Lower bounds from smaller clusters, for charges (+3, +3, −2, −2, −2) of masses (1, 1, 1, 1, 1)

Five point charges move in continuous three-dimensional space, with H = Σ pᵢ²/2mᵢ + Σᵢ<ⱼ qᵢqⱼ/rᵢⱼ and ħ = 1. Particles 1 to 5 have charges +3, +3, −2, −2, −2 and masses 1, 1, 1, 1, 1. E is the bottom of the spectrum, at zero total momentum. No exclusion principle is imposed, as if identical particles were bosons or all had different internal states. Labels such as 13 name groups of particles. Bound E by splitting H.

Bounds are rounded outwards (lower ones down, upper ones up). Gaps, and percentages of them, come from the printed numbers.

If H is split into pieces, E is at least the sum of their ground energies. An attraction −g/r with kinetic energy νk²/2, where the momentum k is conjugate to the separation, has the ground energy −g²/(2ν). An isolated pair has ν = 1/mᵢ + 1/mⱼ:
attracting pairs | g | ν | energy alone
13, 14, 15, 23, 24, 25 | 6 | 2 | −9

Drop the repulsions (12, 34, 35, 45) and divide each particle's kinetic energy equally among its attractions. Rounded down, the pairs get ν₁₃ = ν₁₄ = ν₁₅ = ν₂₃ = ν₂₄ = ν₂₅ = 5/6, so E ≥ −½[6 × 36/(5/6)] = −129.600. Tuning the shares was found to gain under 1%.

At zero total momentum p₁ can be eliminated, and any combination Σcₙpₙ with cⱼ − cᵢ = 1 (and c₁ = 0) is conjugate to the separation of i and j. A semidefinite program picks
k₁₃ = 0.51p₂ + p₃ + 0.376p₄ + 0.376p₅, ν₁₃ = 1.281
k₁₄ = 0.51p₂ + 0.376p₃ + p₄ + 0.376p₅, ν₁₄ = 1.281
k₁₅ = 0.51p₂ + 0.376p₃ + 0.376p₄ + p₅, ν₁₅ = 1.281
k₂₃ = −0.51p₂ + 0.49p₃ − 0.134p₄ − 0.134p₅, ν₂₃ = 1.281
k₂₄ = −0.51p₂ − 0.134p₃ + 0.49p₄ − 0.134p₅, ν₂₄ = 1.281
k₂₅ = −0.51p₂ − 0.134p₃ − 0.134p₄ + 0.49p₅, ν₂₅ = 1.281
To three decimals, Σνk² is 1.999p₂² + 1.997p₃² + 1.997p₄² + 1.997p₅² + 1.999p₂·p₃ + 1.999p₂·p₄ + 1.999p₂·p₅ + 1.998p₃·p₄ + 1.998p₃·p₅ + 1.998p₄·p₅, and twice the kinetic energy is 2p₂² + 2p₃² + 2p₄² + 2p₅² + 2p₂·p₃ + 2p₂·p₄ + 2p₂·p₅ + 2p₃·p₄ + 2p₃·p₅ + 2p₄·p₅. Unrounded, the latter minus the former is positive semidefinite. So E ≥ −½[6 × 36/1.281] ≥ −84.310.

A triple can also keep part of a repulsion. Each takes a positive part of the kinetic form, which fixes its three ν (rounded here, with their shares of the isolated values; the rest of each is spent in triples that lack that pair). Its energy is at least inf (hφ)/φ for its Hamiltonian h and any φ > 0 (Barta). Here log φ is a polynomial of 255 terms in compactified distances, and Bernstein expansions verify the infimum. With optimized shares:
134 (and likewise 135, 145, 234, 235, 245): potential −1.71/r₁₃ − 1.71/r₁₄ + 2/r₃₄, with ν₁₃ = 0.4883 (24%), ν₁₄ = 0.4883 (24%), ν₃₄ = 0.0409 (2.0%). Its pair 13 alone would have −2.994, and the triple is above −3.0183.
123 (and likewise 124, 125): potential −2.58/r₁₃ − 2.58/r₂₃ + 3/r₁₂, with ν₁₃ = 0.7852 (39%), ν₂₃ = 0.7852 (39%), ν₁₂ = 0.0294 (1.5%). Its pair 13 alone would have −4.239, and the triple is above −4.3427.
So E ≥ −6 × 3.0183 − 3 × 4.3427 ≥ −31.138.

From above, 300 correlated Gaussians give E ≤ −23.724, in ball arithmetic. Relative to that energy:
pieces | E ≥ | gap | seconds
pairs, equal shares | −129.600 | 446% | –
pairs, mixed momenta | −84.310 | 255% | 0.03
triples | −31.138 | 31% | 54
Thus −31.138 ≤ E ≤ −23.724, from the row for triples. Triples close 88% of the gap that pairs leave.

The rest is uncertified. The triples' own trial energies add up to −30.921, so up to about 2.9% of their gap comes from bounding them, and the rest from the splitting. With the repulsions dropped, the best triples would give about −81.6. In the Gaussian state the repulsion is 13.1 (12) and 17.9 (34, 35, 45), or 51% of the pairs' gap of 60.586. Each triple's mean in that state exceeds its bound. The last column is the loss, relative to |E|, of the best splitting without that triple and its copies.
triple | mean | excess, over all copies | loss without it
134 (×6) | −2.1519 | 5.1984 | 93%
123 (×3) | −3.6044 | 2.2149 | 72%

The relaxations' optimal ⟨1/r⟩, beside the Gaussian state's:
pairs | coupling | pairs' optimum | triples' optimum | Gaussians
12 | +9 | dropped | 1.2 | 1.45
13, 14, 15, 23, 24, 25 | −6 | 4.68 | 2.4 | 2.18
34, 35, 45 | +4 | dropped | 1.0 | 1.49